Two-sided bounds on the ionization energies of 1,3-dioxolane

1,3-Dioxolane, C₃H₆O₂, has the SMILES C1COCO1, whose order numbers its heavy atoms. The conformer taken has these (x, y, z) in Å and their images under (x, y) → (−x, −y): C1 (0.21, 0.73, −0.78), O3 (0.13, −1.14, 0.54), C4 (0, 0, 1.37), H on C1 (1.29, 0.84, −0.96), H on C1 (−0.34, 1.36, −1.49), H on C4 (−0.90, −0.06, 2.00). Ĥ is the Coulomb Hamiltonian of 8 electrons (32 more are frozen) in 8 orbitals: 8b² 10a² 11a² 9b² of Hartree–Fock (RHF) in cc-pVDZ, and the span of their 4 most occupied MP2 natural virtuals. Its rounded integrals define a finite-basis problem, not the continuum one. Energies are in eV, with totals counted from E(RHF) = −266.810 Eh. The Fock levels are 8b −13.93, 10a −13.60, 11a −12.03, 9b −11.30, 12a 22.49, 10b 23.07, 11b 26.49 and 13a 30.80. Percentages are uncertified weights of vectors in excitations i → a of the RHF determinant (only the largest are listed).

ψ is the lowest of 900 ¹A states (in C₂). Bound the vertical ionization energies I₁ ≤ I₂ ≤ …, counted within each symmetry, to ²B and ²A states of C₃H₆O₂⁺ in the same orbitals, with trial spaces of up to n + 1 holes and n particles (1h, 2h1p, …) and sharp floors under higher levels. Bounds are rounded outwards. Widths are taken from the printed bounds; other table entries, intermediate steps and diagnostics use unrounded values.

As exceptions, the intervals for I + ε and comparisons between bounds come from the printed numbers. In the tables, the Ritz value θ₁ is an upper bound, and so is rounded up.

A converged Temple bound fixes ψ's energy at −1.0317. Counted from there, Ritz values θ_j are upper bounds on I_j. Let W be the Gram matrix of their residuals, with W₁₁ = σ₁². Let β_m be level m + 1, rounded down after an untimed diagonalization and proved by a Cholesky factorization, so that I_(m+1) ≥ β_m. If θ_m < β_m, the eigenvalues of the m×m matrix θ_j δ_jk − W_jk/√((β_m − θ_j)(β_m − θ_k)) are lower bounds on I₁ to I_m (Lehmann; Temple for m = 1).

²B has 1176 states, beginning with 97% 9b hole, 96% 8b hole, 97% 11a 9b → 12a and 46% 10a 9b → 12a, and β₁ = 13.21, β₂ = 32.45 and β₃ = 33.98. The bare 9b hole has θ = 11.302 + 1.032, and 34% of its variance is from 2h1p terms; its largest part is 11% 8b 11a → 12a. At 3h2p, θ₁ = 10.856, θ₂ = 13.243, W₁₁ = 2.942, W₂₂ = 2.890 and |W₁₂| = 0.1225. Temple gives I₁ ≥ 10.856 − 2.942/(13.21 − 10.856) ≈ 9.60. For m = 2 the diagonal is 10.856 − 2.942/21.594 = 10.72 and 13.243 − 2.890/19.207 = 13.09, and the coupling 0.1225/√(21.594×19.207) = 0.00602, so I₁ ≥ 10.71 and I₂ ≥ 13.09.
space | size | ms | θ₁ | σ₁ | I₁ ≥ (m = 1) | I₁ ≥ (m = 2) | I₁ ≥ (m = 3) | I₂ without β₁
1h | 2 | 3 | 12.34 | 8.74 | −74.88 | 8.51 | – | [10.37, 14.96]
2h1p | 34 | 3 | 11.55 | 6.72 | −15.60 | 9.38 | −21.14 | [11.89, 13.78]
3h2p | 206 | 5 | 10.86 | 1.72 | 9.60 | 10.71 | 10.72 | [13.10, 13.25]
4h3p | 588 | 24 | 10.832 | 0.768 | 10.583 | 10.803 | 10.805 | [13.197, 13.217]
5h4p | 970 | 120 | 10.8264 | 0.155 | 10.8161 | 10.8251 | 10.8252 | [13.2122, 13.2134]
6h5p | 1142 | 160 | 10.8262 | 0.0362 | 10.8256 | 10.8260 | 10.8260 | [13.2131, 13.2132]
At 1h, m = 2 is 23 times as tight as Temple.

²A has 1176 states, beginning with 97% 11a hole, 97% 10a hole, 72% 9b² → 12a and 81% 8b 9b → 12a, and β₁ = 13.34, β₂ = 32.42 and β₃ = 33.89. The bare 11a hole has θ = 12.034 + 1.032, and 32% of its variance is from 2h1p terms; its largest part is 12% 8b 11a 9b → 12a 13a. At 3h2p, Temple gives I₁ ≥ 11.614 − 1.718²/(13.34 − 11.614) ≈ 9.90.
space | size | ms | θ₁ | σ₁ | I₁ ≥ (m = 1) | I₁ ≥ (m = 2) | I₁ ≥ (m = 3) | I₂ without β₁
1h | 2 | 3 | 13.07 | 8.68 | −262 | 9.17 | – | [10.57, 14.64]
2h1p | 34 | 2 | 12.32 | 6.80 | −32.71 | 10.01 | −39.17 | [11.15, 14.21]
3h2p | 206 | 4 | 11.62 | 1.72 | 9.90 | 11.47 | 11.48 | [13.25, 13.37]
4h3p | 588 | 22 | 11.589 | 0.766 | 11.253 | 11.560 | 11.562 | [13.308, 13.351]
5h4p | 970 | 87 | 11.5841 | 0.158 | 11.5698 | 11.5828 | 11.5829 | [13.3424, 13.3434]
6h5p | 1142 | 140 | 11.5840 | 0.0352 | 11.5832 | 11.5838 | 11.5838 | [13.3430, 13.3433]
At 1h, m = 2 is 71 times as tight as Temple.

The best bounds, including those from β, compare with Koopmans' theorem (ε is the Fock level, as rounded) as follows, for the distinct tabulated levels enclosed to within 2 eV:
state | largest part | I | width/I | Koopmans' −ε | I + ε
1 ²B | 97% 9b hole | [10.8260, 10.8262] | 0.0018% | 11.30 | [−0.4740, −0.4738]
1 ²A | 97% 11a hole | [11.5838, 11.5840] | 0.0017% | 12.03 | [−0.4462, −0.4460]
2 ²B | 96% 8b hole | [13.2131, 13.2132] | 0.00076% | 13.93 | [−0.7169, −0.7168]
2 ²A | 97% 10a hole | [13.3430, 13.3433] | 0.0022% | 13.60 | [−0.2570, −0.2567]

So 2 ²B lies at least 0.1298 eV below 2 ²A, against Koopmans' order.